Three-index inequalities that P, Q and G leave violated

Example 1: AlC at 2.40 Å (quartet), in 6-31G

AlC, with its nuclei 2.40 Å apart along z. We keep 7 electrons in 16 localized ROHF/6-31G orbitals of the quartet, and freeze 12 core electrons. Filled in Hartree–Fock: 1 = s(Al), 2 = σ(Al–C). Half filled: 3 = σ′(Al–C), 4 = px(C), 5 = py(C). Empty: 6 = px(Al), 7 = py(Al), 8 = σ*(Al–C). Outer (empty, and beyond the valence shells): 9–12 = s, px, py, pz on Al; 13–16 = s, px, py, pz on C.

H is the Hamiltonian in these orbitals, defined by its integrals rounded to doubles, and E₀ is its lowest quartet energy, in this finite basis and not the continuum. Energies are in millihartree, measured from the Hartree–Fock energy, rounded to −279.59646 hartree. Hartree–Fock means the solution that our iterations reach, which need not be the lowest. Bounds are proved, rounding errors included, and other numbers are only computed. The bounds are rounded outwards, and the windows between them come from the printed numbers. A solve can stop short of its optimum, usually by under 0.1 millihartree, so two solves of the same program can differ slightly.

A lower bound L comes from a semidefinite program that writes H − L as a sum of squares, plus terms that vanish at this electron number and spin. The P, Q and G conditions supply the squares O†O in which O is a sum of terms a_p a_q (P), of terms a†_p a†_q (Q), or of terms a†_p a_q and a constant (G). The T2′ condition supplies (C + u)†(C + u) + (C + v)(C + v)†, whose three-body parts cancel. Here C is a sum of cubic terms a†_p a_q a_r, and u and v are sums of single annihilators. The T1 condition supplies C†C + CC† with C a sum of terms a_p a_q a_r. We take the state with S_z = S, and call cubic terms doublet or quartet as they change S_z by ½ or 3/2. The quartet part of T2′ has no u or v, so it is plain T2. The dual program minimizes the energy over one- and two-electron density matrices that give the vanishing terms a zero mean and no allowed square a negative one. No real state need have these relaxed density matrices. A square's mean is a quadratic form in its coefficients, so each condition says that this form's matrix has no negative eigenvalue. To write it, we normal-order the terms with respect to Hartree–Fock, and count distinct products of spin-orbital operators as orthonormal.

An upper bound comes from a trial state, for which we try two or more choices of orbitals and starting point, suggested by a rough solve with the whole T2′ doublet, and keep the most promising. Apart from the bound, we compute the state's second-order perturbation correction, from a random sample of its terms if there are too many to sum.

A selected-CI trial state of about 94,000 determinants in localized orbitals gives E₀ ≤ −89.9, and second-order perturbation theory would lower its energy by less than 0.01. P, Q and G give E₀ ≥ −108.3, so the window between the bounds is 18.4 wide.

We show by hand that no state has the relaxed density matrices of P, Q and G. Any C that is cubic in creators and annihilators has {C†, C} = C†C + CC† ≥ 0, and this anticommutator is at most a two-electron operator. To find short C that violate it, we take the terms that weigh most in the lowest eigenvectors of the T1 and T2 matrices, up to 900 for each spin and symmetry, and run a beam search over sums of up to four of them. Here are a few, picked for both violation and variety, with their coefficients rounded to integers. Spin orbitals are written as an orbital's number and a spin, n is a†a, and means are in thousandths. Everything is real, so ⟨{B†, A}⟩ = ⟨{A†, B}⟩.

Inequality 1 is of type T1, on 2 = σ(Al–C), 3 = σ′(Al–C) and 8 = σ*(Al–C).
Let A = a8↑ a3↑ a2↓ and B = a8↑ a2↑ a2↓.
{A†, A} = 1 − n3↑ − n8↑ − n2↓ + n3↑ n8↑ + n2↓ n3↑ + n2↓ n8↑
{B†, B} = 1 − n2↑ − n8↑ − n2↓ + n2↑ n8↑ + n2↑ n2↓ + n2↓ n8↑
{A†, B} = −a†3↑ a2↑ + n8↑ a†3↑ a2↑ + n2↓ a†3↑ a2↑
operator | trial state | relaxed
n3↑ | 974.12 | 956.88
n8↑ | 33.26 | 43.11
n2↓ | 963.87 | 948.37
n3↑ n8↑ | 15.79 | 16.86
n2↓ n3↑ | 946.42 | 920.83
n2↓ n8↑ | 21.95 | 18.50
a†3↑ a2↑ | −5.42 | −5.21
n8↑ a†3↑ a2↑ | −7.79 | −9.73
n2↓ a†3↑ a2↑ | −6.33 | −8.27
n2↑ | 985.33 | 978.30
n2↑ n8↑ | 25.69 | 27.49
n2↑ n2↓ | 957.97 | 943.15
At the relaxed density matrices:
⟨{A†, A}⟩ = 1000 − 956.88 − 43.11 − 948.37 + 16.86 + 920.83 + 18.50 = 7.83
⟨{B†, B}⟩ = 1000 − 978.30 − 43.11 − 948.37 + 27.49 + 943.15 + 18.50 = 19.36
⟨{A†, B}⟩ = 5.21 − 9.73 − 8.27 = −12.79
Take C = 3A + 2B. Then ⟨{C†, C}⟩ = 9·7.83 + 4·19.36 − 12·12.79 = −5.57.
That is negative, where the trial state gives 104.39. Imposing T1 on these triples of orbitals, with every choice of spins, raises the lower bound by less than 0.01.

Inequality 2 is of type T1, on 4 = px(C), 5 = py(C), 6 = px(Al), 7 = py(Al) and 15 = outer py(C).
Let A = a15↑ a7↑ a5↑ and B = a15↑ a6↑ a4↑.
{A†, A} = 1 − n5↑ − n7↑ − n15↑ + n5↑ n7↑ + n5↑ n15↑ + n7↑ n15↑
{B†, B} = 1 − n4↑ − n6↑ − n15↑ + n4↑ n6↑ + n4↑ n15↑ + n6↑ n15↑
{A†, B} = a†5↑ a†7↑ a6↑ a4↑
operator | trial state | relaxed
n5↑ | 958.92 | 931.35
n7↑ | 52.80 | 86.13
n15↑ | 5.62 | 6.58
n5↑ n7↑ | 19.41 | 23.69
n5↑ n15↑ | 0.68 | 0.20
n7↑ n15↑ | 0.17 | 0.97
a†5↑ a†7↑ a6↑ a4↑ | 0.00 | −2.51
n4↑ | 958.92 | 931.34
n6↑ | 52.80 | 86.13
n4↑ n6↑ | 19.41 | 23.69
n4↑ n15↑ | 3.86 | 4.11
n6↑ n15↑ | 0.92 | 1.61
At the relaxed density matrices:
⟨{A†, A}⟩ = 1000 − 931.35 − 86.13 − 6.58 + 23.69 + 0.20 + 0.97 = 0.80
⟨{B†, B}⟩ = 1000 − 931.34 − 86.13 − 6.58 + 23.69 + 4.11 + 1.61 = 5.36
⟨{A†, B}⟩ = −2.51
Take C = 2A + B. Then ⟨{C†, C}⟩ = 4·0.80 + 5.36 − 4·2.51 = −1.48.
That is negative, where the trial state gives 18.53. Imposing T1 on these triples of orbitals, with every choice of spins, raises the lower bound by less than 0.01.

Inequality 3 is of type T1, on 4 = px(C), 5 = py(C), 6 = px(Al), 7 = py(Al) and 14 = outer px(C).
Let A = a14↑ a6↑ a4↑ and B = a14↑ a7↑ a5↑.
{A†, A} = 1 − n4↑ − n6↑ − n14↑ + n4↑ n6↑ + n4↑ n14↑ + n6↑ n14↑
{B†, B} = 1 − n5↑ − n7↑ − n14↑ + n5↑ n7↑ + n5↑ n14↑ + n7↑ n14↑
{A†, B} = a†4↑ a†6↑ a7↑ a5↑
operator | trial state | relaxed
n4↑ | 958.92 | 931.34
n6↑ | 52.80 | 86.13
n14↑ | 5.62 | 6.58
n4↑ n6↑ | 19.41 | 23.69
n4↑ n14↑ | 0.68 | 0.20
n6↑ n14↑ | 0.17 | 0.97
a†4↑ a†6↑ a7↑ a5↑ | 0.00 | −2.51
n5↑ | 958.92 | 931.35
n7↑ | 52.80 | 86.13
n5↑ n7↑ | 19.41 | 23.69
n5↑ n14↑ | 3.86 | 4.11
n7↑ n14↑ | 0.92 | 1.62
At the relaxed density matrices:
⟨{A†, A}⟩ = 1000 − 931.34 − 86.13 − 6.58 + 23.69 + 0.20 + 0.97 = 0.81
⟨{B†, B}⟩ = 1000 − 931.35 − 86.13 − 6.58 + 23.69 + 4.11 + 1.62 = 5.36
⟨{A†, B}⟩ = −2.51
Take C = 2A + B. Then ⟨{C†, C}⟩ = 4·0.81 + 5.36 − 4·2.51 = −1.44.
That is negative, where the trial state gives 18.53. Imposing T1 on these triples of orbitals, with every choice of spins, raises the lower bound by less than 0.01.

Inequality 4 is of type T1, on 1 = s(Al), 2 = σ(Al–C), 3 = σ′(Al–C), 4 = px(C), 5 = py(C), 6 = px(Al) and 7 = py(Al).
Let A = a7↑ a6↑ a1↓, B = a7↑ a6↑ a2↓, D = a7↑ a6↑ a3↓ and F = a5↑ a4↑ a1↓.
{A†, A} = 1 − n6↑ − n7↑ − n1↓ + n6↑ n7↑ + n1↓ n6↑ + n1↓ n7↑
{B†, B} = 1 − n6↑ − n7↑ − n2↓ + n6↑ n7↑ + n2↓ n6↑ + n2↓ n7↑
{D†, D} = 1 − n6↑ − n7↑ − n3↓ + n6↑ n7↑ + n3↓ n6↑ + n3↓ n7↑
{F†, F} = 1 − n4↑ − n5↑ − n1↓ + n4↑ n5↑ + n1↓ n4↑ + n1↓ n5↑
{A†, B} = −a†1↓ a2↓ + n6↑ a†1↓ a2↓ + n7↑ a†1↓ a2↓
{A†, D} = −a†1↓ a3↓ + n6↑ a†1↓ a3↓ + n7↑ a†1↓ a3↓
{A†, F} = a†6↑ a†7↑ a5↑ a4↑
{B†, D} = −a†2↓ a3↓ + n6↑ a†2↓ a3↓ + n7↑ a†2↓ a3↓
{B†, F} = 0
{D†, F} = 0
operator | trial state | relaxed
n6↑ | 52.80 | 86.13
n7↑ | 52.80 | 86.13
n1↓ | 926.86 | 884.24
n6↑ n7↑ | 4.12 | 13.12
n1↓ n6↑ | 27.78 | 31.55
n1↓ n7↑ | 27.78 | 31.54
a†1↓ a2↓ | 17.54 | 24.11
n6↑ a†1↓ a2↓ | 6.05 | 4.66
n7↑ a†1↓ a2↓ | 6.05 | 4.66
a†1↓ a3↓ | 97.16 | 111.44
n6↑ a†1↓ a3↓ | 8.57 | 9.74
n7↑ a†1↓ a3↓ | 8.57 | 9.75
a†6↑ a†7↑ a5↑ a4↑ | −45.93 | −72.74
n2↓ | 963.87 | 948.37
n2↓ n6↑ | 44.55 | 66.98
n2↓ n7↑ | 44.55 | 66.98
a†2↓ a3↓ | −41.21 | −47.87
n6↑ a†2↓ a3↓ | −8.30 | −10.44
n7↑ a†2↓ a3↓ | −8.30 | −10.44
n3↓ | 37.58 | 59.24
n3↓ n6↑ | 10.47 | 22.47
n3↓ n7↑ | 10.47 | 22.47
n4↑ | 958.92 | 931.34
n5↑ | 958.92 | 931.35
n4↑ n5↑ | 923.41 | 871.80
n1↓ n4↑ | 894.99 | 853.28
n1↓ n5↑ | 894.99 | 853.29
At the relaxed density matrices:
⟨{A†, A}⟩ = 1000 − 86.13 − 86.13 − 884.24 + 13.12 + 31.55 + 31.54 = 19.71
⟨{B†, B}⟩ = 1000 − 86.13 − 86.13 − 948.37 + 13.12 + 66.98 + 66.98 = 26.45
⟨{D†, D}⟩ = 1000 − 86.13 − 86.13 − 59.24 + 13.12 + 22.47 + 22.47 = 826.56
⟨{F†, F}⟩ = 1000 − 931.34 − 931.35 − 884.24 + 871.80 + 853.28 + 853.29 = 831.44
⟨{A†, B}⟩ = −24.11 + 4.66 + 4.66 = −14.79
⟨{A†, D}⟩ = −111.44 + 9.74 + 9.75 = −91.95
⟨{A†, F}⟩ = −72.74
⟨{B†, D}⟩ = 47.87 − 10.44 − 10.44 = 26.99
Take C = 10A + 4B + D + F. Then ⟨{C†, C}⟩ = 100·19.71 + 16·26.45 + 826.56 + 831.44 − 80·14.79 − 20·91.95 − 20·72.74 + 8·26.99 = −208.88.
That is negative, where the trial state gives 2095.25. Imposing T1 on these triples of orbitals, with every choice of spins, raises the lower bound by less than 0.01.

Inequality 5 is of type T1, on 1 = s(Al), 2 = σ(Al–C), 3 = σ′(Al–C), 5 = py(C), 7 = py(Al) and 8 = σ*(Al–C).
Let A = a5↓ a2↓ a5↑, B = a5↓ a1↓ a7↑, D = a5↓ a3↓ a7↑ and F = a8↓ a5↓ a7↑.
{A†, A} = 1 − n5↑ − n2↓ − n5↓ + n2↓ n5↑ + n5↑ n5↓ + n2↓ n5↓
{B†, B} = 1 − n7↑ − n1↓ − n5↓ + n1↓ n7↑ + n5↓ n7↑ + n1↓ n5↓
{D†, D} = 1 − n7↑ − n3↓ − n5↓ + n3↓ n7↑ + n5↓ n7↑ + n3↓ n5↓
{F†, F} = 1 − n7↑ − n5↓ − n8↓ + n5↓ n7↑ + n7↑ n8↓ + n5↓ n8↓
{A†, B} = a†5↑ a†2↓ a1↓ a7↑
{A†, D} = a†5↑ a†2↓ a3↓ a7↑
{A†, F} = −a†5↑ a†2↓ a8↓ a7↑
{B†, D} = −a†1↓ a3↓ + n7↑ a†1↓ a3↓ + n5↓ a†1↓ a3↓
{B†, F} = a†1↓ a8↓ − n7↑ a†1↓ a8↓ − n5↓ a†1↓ a8↓
{D†, F} = a†3↓ a8↓ − n7↑ a†3↓ a8↓ − n5↓ a†3↓ a8↓
operator | trial state | relaxed
n5↑ | 958.92 | 931.35
n2↓ | 963.87 | 948.37
n5↓ | 5.92 | 14.60
n2↓ n5↑ | 931.16 | 894.33
n5↑ n5↓ | 4.39 | 5.49
n2↓ n5↓ | 1.37 | 2.79
a†5↑ a†2↓ a1↓ a7↑ | 3.62 | 2.60
a†5↑ a†2↓ a3↓ a7↑ | −50.91 | −70.63
a†5↑ a†2↓ a8↓ a7↑ | −25.92 | −37.29
n7↑ | 52.80 | 86.13
n1↓ | 926.86 | 884.24
n1↓ n7↑ | 27.78 | 31.54
n5↓ n7↑ | 3.72 | 10.91
n1↓ n5↓ | 3.86 | 0.90
a†1↓ a3↓ | 97.16 | 111.44
n7↑ a†1↓ a3↓ | 8.57 | 9.75
n5↓ a†1↓ a3↓ | 0.55 | 0.15
a†1↓ a8↓ | 41.45 | 42.59
n7↑ a†1↓ a8↓ | 2.46 | 1.88
n5↓ a†1↓ a8↓ | 0.20 | 0.31
n3↓ | 37.58 | 59.24
n3↓ n7↑ | 10.47 | 22.47
n3↓ n5↓ | 0.19 | 4.28
a†3↓ a8↓ | 11.54 | 13.10
n7↑ a†3↓ a8↓ | 2.48 | 0.86
n5↓ a†3↓ a8↓ | 0.05 | −0.52
n8↓ | 14.84 | 20.10
n7↑ n8↓ | 1.61 | 5.28
n5↓ n8↓ | 0.05 | 2.22
At the relaxed density matrices:
⟨{A†, A}⟩ = 1000 − 931.35 − 948.37 − 14.60 + 894.33 + 5.49 + 2.79 = 8.29
⟨{B†, B}⟩ = 1000 − 86.13 − 884.24 − 14.60 + 31.54 + 10.91 + 0.90 = 58.38
⟨{D†, D}⟩ = 1000 − 86.13 − 59.24 − 14.60 + 22.47 + 10.91 + 4.28 = 877.69
⟨{F†, F}⟩ = 1000 − 86.13 − 14.60 − 20.10 + 10.91 + 5.28 + 2.22 = 897.58
⟨{A†, B}⟩ = 2.60
⟨{A†, D}⟩ = −70.63
⟨{A†, F}⟩ = 37.29
⟨{B†, D}⟩ = −111.44 + 9.75 + 0.15 = −101.54
⟨{B†, F}⟩ = 42.59 − 1.88 − 0.31 = 40.40
⟨{D†, F}⟩ = 13.10 − 0.86 + 0.52 = 12.76
Take C = 20A + 3B + 2D − F. Then ⟨{C†, C}⟩ = 400·8.29 + 9·58.38 + 4·877.69 + 897.58 + 120·2.60 − 80·70.63 − 40·37.29 − 12·101.54 − 6·40.40 − 4·12.76 = −92.16.
That is negative, where the trial state gives 2335.70. Imposing T1 on these triples of orbitals, with every choice of spins, raises the lower bound by less than 0.01.

Now we try longer operators. For each condition below we find the lowest eigenvector of its whole matrix at the relaxed density matrices of P, Q and G. We rank its cubic terms by their squared coefficient times their diagonal element's height above that eigenvalue. We take the highest, with every choice of spins on the same orbitals, and impose the condition on those alone, with any u and v for T2′. The eigenvalues are those of that smaller matrix, in thousandths. A negative eigenvalue is a violation, and any above −0.05 is shown as 0.

T1 doublet:
cubic terms | lowest eigenvalue | fifth | E₀ ≥ | gain
40 | −7.6 | 0 | −108.1 | 0.2
124 | −12.4 | 0 | −107.7 | 0.6
326 | −14.4 | −2.6 | −107.2 | 1.1
3840 (all) | −14.9 | −10.2 | −103.6 | 4.7

T1 quartet:
cubic terms | lowest eigenvalue | fifth | E₀ ≥ | gain
20 | −1.0 | 0 | −108.3 | 0.0
60 | −2.6 | 0 | −108.2 | 0.1
1120 (all) | −3.4 | −2.5 | −107.9 | 0.4

T2 quartet:
cubic terms | lowest eigenvalue | fifth | E₀ ≥ | gain
20 | −1.5 | 0 | −108.3 | 0.0
60 | −5.0 | 0 | −108.2 | 0.1
200 | −7.7 | −0.4 | −108.1 | 0.2
3840 (all) | −8.3 | −7.9 | −104.0 | 4.3

T2′ doublet:
cubic terms | lowest eigenvalue | fifth | E₀ ≥ | gain
56 | 0 | 0 | −108.3 | 0.0
172 | −16.4 | −0.5 | −107.6 | 0.7
448 | −31.7 | −8.0 | −104.5 | 3.8
1128 | −36.0 | −20.4 | −99.2 | 9.1
12032 (all) | −36.9 | −27.4 | −91.2 | 17.1

Example 2: AlSi at 4.40 Å (doublet), in 6-31G

The definitions and methods carry over from above, with every symbol now referring to this example.

AlSi, with its nuclei 4.40 Å apart along z. We keep 7 electrons in 16 localized ROHF/6-31G orbitals of the doublet, and freeze 20 core electrons. Filled in Hartree–Fock: 1 = s(Al), 2 = πx(Al–Si), 3 = s(Si). Half filled: 4 = py(Si). Empty: 5 = py(Al), 6 = pz(Al), 7 = πx*(Al–Si), 8 = pz(Si). Outer (empty, and beyond the valence shells): 9–12 = s, px, py, pz on Al; 13–16 = s, px, py, pz on Si.

H is the Hamiltonian in these orbitals, defined by its integrals rounded to doubles, and E₀ is its lowest doublet energy, in this finite basis and not the continuum. Energies are in millihartree, measured from the Hartree–Fock energy, rounded to −530.59331 hartree.

A selected-CI trial state of about 33,000 determinants in atom-centred orbitals gives E₀ ≤ −148.6, and second-order perturbation theory would lower its energy by 0.02. P, Q and G give E₀ ≥ −177.6, so the window between the bounds is 29.0 wide.

Inequality 1 is of type T2, on 1 = s(Al) and 8 = pz(Si).
Let C = a†1↑ a8↓ a1↓.
{C†, C} = n1↑ − n1↑ n1↓ − n1↑ n8↓ + n1↓ n8↓
operator | trial state | relaxed
n1↑ | 951.5 | 910.4
n1↑ n1↓ | 948.6 | 905.5
n1↑ n8↓ | 282.9 | 169.8
n1↓ n8↓ | 282.5 | 151.1
At the relaxed density matrices:
⟨{C†, C}⟩ = 910.4 − 905.5 − 169.8 + 151.1 = −13.8
That is negative, where the trial state gives 2.5. Imposing T2′ on this triple of orbitals, with every choice of spins and any u and v, raises the lower bound by 0.12.

Inequality 2 is of type T2, on 1 = s(Al) and 6 = pz(Al).
Let C = a†1↑ a6↑ a1↓.
{C†, C} = n1↑ − n1↑ n6↑ − n1↑ n1↓ + n1↓ n6↑
operator | trial state | relaxed
n1↑ | 951.5 | 910.4
n1↑ n6↑ | 303.5 | 148.7
n1↑ n1↓ | 948.6 | 905.5
n1↓ n6↑ | 303.9 | 132.3
At the relaxed density matrices:
⟨{C†, C}⟩ = 910.4 − 148.7 − 905.5 + 132.3 = −11.5
That is negative, where the trial state gives 3.3. Imposing T2′ on this triple of orbitals, with every choice of spins and any u and v, raises the lower bound by 0.31.

Inequality 3 is of type T1, on 1 = s(Al), 6 = pz(Al) and 8 = pz(Si).
Let C = a8↑ a6↑ a1↓.
{C†, C} = 1 − n6↑ − n8↑ − n1↓ + n6↑ n8↑ + n1↓ n6↑ + n1↓ n8↑
operator | trial state | relaxed
n6↑ | 321.2 | 186.1
n8↑ | 705.7 | 608.6
n1↓ | 952.0 | 913.7
n6↑ n8↑ | 77.3 | 1.7
n1↓ n6↑ | 303.9 | 132.3
n1↓ n8↑ | 671.8 | 566.2
At the relaxed density matrices:
⟨{C†, C}⟩ = 1000 − 186.1 − 608.6 − 913.7 + 1.7 + 132.3 + 566.2 = −8.2
That is negative, where the trial state gives 74.1. Imposing T1 on this triple of orbitals, with every choice of spins, raises the lower bound by less than 0.01.

Inequality 4 is of type T1, on 1 = s(Al), 3 = s(Si), 6 = pz(Al) and 8 = pz(Si).
Let A = a8↑ a6↑ a1↑ and B = a8↑ a3↑ a1↑.
{A†, A} = 1 − n1↑ − n6↑ − n8↑ + n1↑ n6↑ + n1↑ n8↑ + n6↑ n8↑
{B†, B} = 1 − n1↑ − n3↑ − n8↑ + n1↑ n3↑ + n1↑ n8↑ + n3↑ n8↑
{A†, B} = −a†6↑ a3↑ + n1↑ a†6↑ a3↑ + n8↑ a†6↑ a3↑
operator | trial state | relaxed
n1↑ | 951.54 | 910.38
n6↑ | 321.18 | 186.09
n8↑ | 705.66 | 608.59
n1↑ n6↑ | 303.47 | 148.72
n1↑ n8↑ | 670.99 | 547.43
n6↑ n8↑ | 77.28 | 1.72
a†6↑ a3↑ | 0.00 | 5.52
n1↑ a†6↑ a3↑ | 0.03 | 11.80
n8↑ a†6↑ a3↑ | −0.18 | 8.26
n3↑ | 975.50 | 957.10
n1↑ n3↑ | 928.24 | 889.80
n3↑ n8↑ | 687.91 | 593.04
At the relaxed density matrices:
⟨{A†, A}⟩ = 1000 − 910.38 − 186.09 − 608.59 + 148.72 + 547.43 + 1.72 = −7.19
⟨{B†, B}⟩ = 1000 − 910.38 − 957.10 − 608.59 + 889.80 + 547.43 + 593.04 = 554.20
⟨{A†, B}⟩ = −5.52 + 11.80 + 8.26 = 14.54
Take C = 20A − B. Then ⟨{C†, C}⟩ = −400·7.19 + 554.20 − 40·14.54 = −2903.40.
That is negative, where the trial state gives 30004.44. Imposing T1 on these triples of orbitals, with every choice of spins, raises the lower bound by less than 0.01.

Inequality 5 is of type T2, on 1 = s(Al), 5 = py(Al), 6 = pz(Al) and 8 = pz(Si).
Let A = a†1↓ a8↑ a1↑, B = a†8↓ a6↑ a1↑ and D = a†5↓ a8↑ a5↑.
{A†, A} = n1↓ + n1↑ n8↑ − n1↑ n1↓ − n1↓ n8↑
{B†, B} = n8↓ + n1↑ n6↑ − n1↑ n8↓ − n6↑ n8↓
{D†, D} = n5↓ + n5↑ n8↑ − n5↑ n5↓ − n5↓ n8↑
{A†, B} = −a†8↑ a†8↓ a1↓ a6↑
{A†, D} = −a†1↑ a†5↓ a1↓ a5↑
{B†, D} = 0
operator | trial state | relaxed
n1↓ | 951.95 | 913.68
n1↑ n8↑ | 670.99 | 547.43
n1↑ n1↓ | 948.63 | 905.51
n1↓ n8↑ | 671.80 | 566.17
a†8↑ a†8↓ a1↓ a6↑ | 1.94 | −10.69
a†1↑ a†5↓ a1↓ a5↑ | 0.08 | −6.48
n8↓ | 297.69 | 192.59
n1↑ n6↑ | 303.47 | 148.72
n1↑ n8↓ | 282.85 | 169.77
n6↑ n8↓ | 221.46 | 117.31
n5↓ | 19.54 | 177.62
n5↑ n8↑ | 15.54 | 49.74
n5↑ n5↓ | 18.20 | 23.26
n5↓ n8↑ | 13.74 | 123.59
At the relaxed density matrices:
⟨{A†, A}⟩ = 913.68 + 547.43 − 905.51 − 566.17 = −10.57
⟨{B†, B}⟩ = 192.59 + 148.72 − 169.77 − 117.31 = 54.23
⟨{D†, D}⟩ = 177.62 + 49.74 − 23.26 − 123.59 = 80.51
⟨{A†, B}⟩ = 10.69
⟨{A†, D}⟩ = 6.48
Take C = 8A − B − D. Then ⟨{C†, C}⟩ = −64·10.57 + 54.23 + 80.51 − 16·10.69 − 16·6.48 = −816.46.
That is negative, where the trial state gives 292.95. Imposing T2′ on these triples of orbitals, with every choice of spins and any u and v, raises the lower bound by 0.18.

Inequality 6 is of type T2, on 1 = s(Al), 3 = s(Si), 6 = pz(Al) and 8 = pz(Si).
Let A = a†1↓ a6↓ a1↑, B = a†3↑ a8↑ a1↑ and D = a†1↓ a6↓ a8↑.
{A†, A} = n1↓ − n1↑ n1↓ + n1↑ n6↓ − n1↓ n6↓
{B†, B} = n3↑ − n1↑ n3↑ + n1↑ n8↑ − n3↑ n8↑
{D†, D} = n1↓ − n1↓ n8↑ + n6↓ n8↑ − n1↓ n6↓
{A†, B} = a†3↑ a†6↓ a1↓ a8↑
{A†, D} = −n1↓ a†1↑ a8↑ + n6↓ a†1↑ a8↑
{B†, D} = −a†1↑ a†1↓ a6↓ a3↑
operator | trial state | relaxed
n1↓ | 951.95 | 913.68
n1↑ n1↓ | 948.63 | 905.51
n1↑ n6↓ | 548.80 | 282.17
n1↓ n6↓ | 548.46 | 297.94
a†3↑ a†6↓ a1↓ a8↑ | −0.04 | −4.68
n1↓ a†1↑ a8↑ | −6.01 | −14.72
n6↓ a†1↑ a8↑ | −1.49 | 10.90
n3↑ | 975.50 | 957.10
n1↑ n3↑ | 928.24 | 889.80
n1↑ n8↑ | 670.99 | 547.43
n3↑ n8↑ | 687.91 | 593.04
a†1↑ a†1↓ a6↓ a3↑ | 0.50 | 2.32
n1↓ n8↑ | 671.80 | 566.17
n6↓ n8↑ | 550.63 | 245.23
At the relaxed density matrices:
⟨{A†, A}⟩ = 913.68 − 905.51 + 282.17 − 297.94 = −7.60
⟨{B†, B}⟩ = 957.10 − 889.80 + 547.43 − 593.04 = 21.69
⟨{D†, D}⟩ = 913.68 − 566.17 + 245.23 − 297.94 = 294.80
⟨{A†, B}⟩ = −4.68
⟨{A†, D}⟩ = 14.72 + 10.90 = 25.62
⟨{B†, D}⟩ = −2.32
Take C = 8A + B − D. Then ⟨{C†, C}⟩ = −64·7.60 + 21.69 + 294.80 − 16·4.68 − 16·25.62 + 2·2.32 = −650.07.
That is negative, where the trial state gives 474.94. Imposing T2′ on these triples of orbitals, with every choice of spins and any u and v, raises the lower bound by 0.38.

Inequality 7 is of type T1, on 3 = s(Si), 4 = py(Si), 6 = pz(Al) and 8 = pz(Si).
Let A = a6↑ a3↑ a4↓, B = a8↑ a3↑ a4↓, D = a4↑ a3↑ a8↓ and F = a4↑ a3↑ a6↓.
{A†, A} = 1 − n3↑ − n6↑ − n4↓ + n3↑ n6↑ + n3↑ n4↓ + n4↓ n6↑
{B†, B} = 1 − n3↑ − n8↑ − n4↓ + n3↑ n8↑ + n3↑ n4↓ + n4↓ n8↑
{D†, D} = 1 − n3↑ − n4↑ − n8↓ + n3↑ n4↑ + n3↑ n8↓ + n4↑ n8↓
{F†, F} = 1 − n3↑ − n4↑ − n6↓ + n3↑ n4↑ + n3↑ n6↓ + n4↑ n6↓
{A†, B} = −a†6↑ a8↑ + n3↑ a†6↑ a8↑ + n4↓ a†6↑ a8↑
{A†, D} = a†6↑ a†4↓ a8↓ a4↑
{A†, F} = a†6↑ a†4↓ a6↓ a4↑
{B†, D} = a†8↑ a†4↓ a8↓ a4↑
{B†, F} = a†8↑ a†4↓ a6↓ a4↑
{D†, F} = −a†8↓ a6↓ + n3↑ a†8↓ a6↓ + n4↑ a†8↓ a6↓
operator | trial state | relaxed
n3↑ | 975.50 | 957.10
n6↑ | 321.18 | 186.09
n4↓ | 82.48 | 109.95
n3↑ n6↑ | 312.65 | 151.97
n3↑ n4↓ | 79.47 | 81.09
n4↓ n6↑ | 74.86 | 46.15
a†6↑ a8↑ | −228.78 | −198.66
n3↑ a†6↑ a8↑ | −223.81 | −200.38
n4↓ a†6↑ a8↑ | −0.53 | −19.62
a†6↑ a†4↓ a8↓ a4↑ | −69.56 | −21.00
a†6↑ a†4↓ a6↓ a4↑ | 201.50 | 78.26
n8↑ | 705.66 | 608.59
n3↑ n8↑ | 687.91 | 593.04
n4↓ n8↑ | 76.09 | 60.68
a†8↑ a†4↓ a8↓ a4↑ | −128.35 | −54.81
a†8↑ a†4↓ a6↓ a4↑ | 38.94 | −5.63
n4↑ | 912.30 | 562.89
n8↓ | 297.69 | 192.59
n3↑ n4↑ | 890.35 | 544.58
n3↑ n8↓ | 289.24 | 162.20
n4↑ n8↓ | 294.37 | 94.30
a†8↓ a6↓ | −258.80 | −146.91
n3↑ a†8↓ a6↓ | −253.67 | −150.67
n4↑ a†8↓ a6↓ | −258.50 | −80.81
n6↓ | 577.40 | 330.47
n3↑ n6↓ | 563.35 | 323.03
n4↑ n6↓ | 574.43 | 209.64
At the relaxed density matrices:
⟨{A†, A}⟩ = 1000 − 957.10 − 186.09 − 109.95 + 151.97 + 81.09 + 46.15 = 26.07
⟨{B†, B}⟩ = 1000 − 957.10 − 608.59 − 109.95 + 593.04 + 81.09 + 60.68 = 59.17
⟨{D†, D}⟩ = 1000 − 957.10 − 562.89 − 192.59 + 544.58 + 162.20 + 94.30 = 88.50
⟨{F†, F}⟩ = 1000 − 957.10 − 562.89 − 330.47 + 544.58 + 323.03 + 209.64 = 226.79
⟨{A†, B}⟩ = 198.66 − 200.38 − 19.62 = −21.34
⟨{A†, D}⟩ = −21.00
⟨{A†, F}⟩ = 78.26
⟨{B†, D}⟩ = −54.81
⟨{B†, F}⟩ = −5.63
⟨{D†, F}⟩ = 146.91 − 150.67 − 80.81 = −84.57
Take C = 5A + 3B + 2D − F. Then ⟨{C†, C}⟩ = 25·26.07 + 9·59.17 + 4·88.50 + 226.79 − 30·21.34 − 20·21.00 − 10·78.26 − 12·54.81 + 6·5.63 + 4·84.57 = −363.39.
That is negative, where the trial state gives 597.42. Imposing T1 on these triples of orbitals, with every choice of spins, raises the lower bound by 0.02.

Now we try longer operators.

T1 doublet:
cubic terms | lowest eigenvalue | fifth | E₀ ≥ | gain
26 | −17.9 | 0 | −177.6 | 0.0
86 | −31.7 | −5.1 | −177.4 | 0.2
286 | −36.5 | −9.9 | −177.2 | 0.4
3840 (all) | −37.5 | −17.1 | −174.9 | 2.7

T1 quartet:
cubic terms | lowest eigenvalue | fifth | E₀ ≥ | gain
20 | −9.2 | 0 | −177.6 | 0.0
60 | −9.5 | 0 | −177.6 | 0.0
1120 (all) | −9.5 | −1.9 | −177.6 | 0.0

T2′ doublet:
cubic terms | lowest eigenvalue | fifth | E₀ ≥ | gain
36 | −19.8 | 0 | −177.6 | 0.0
108 | −61.1 | −14.1 | −176.7 | 0.9
324 | −88.5 | −30.0 | −174.1 | 3.5
900 | −94.3 | −43.9 | −170.4 | 7.2
12032 (all) | −95.6 | −54.6 | −153.8 | 23.8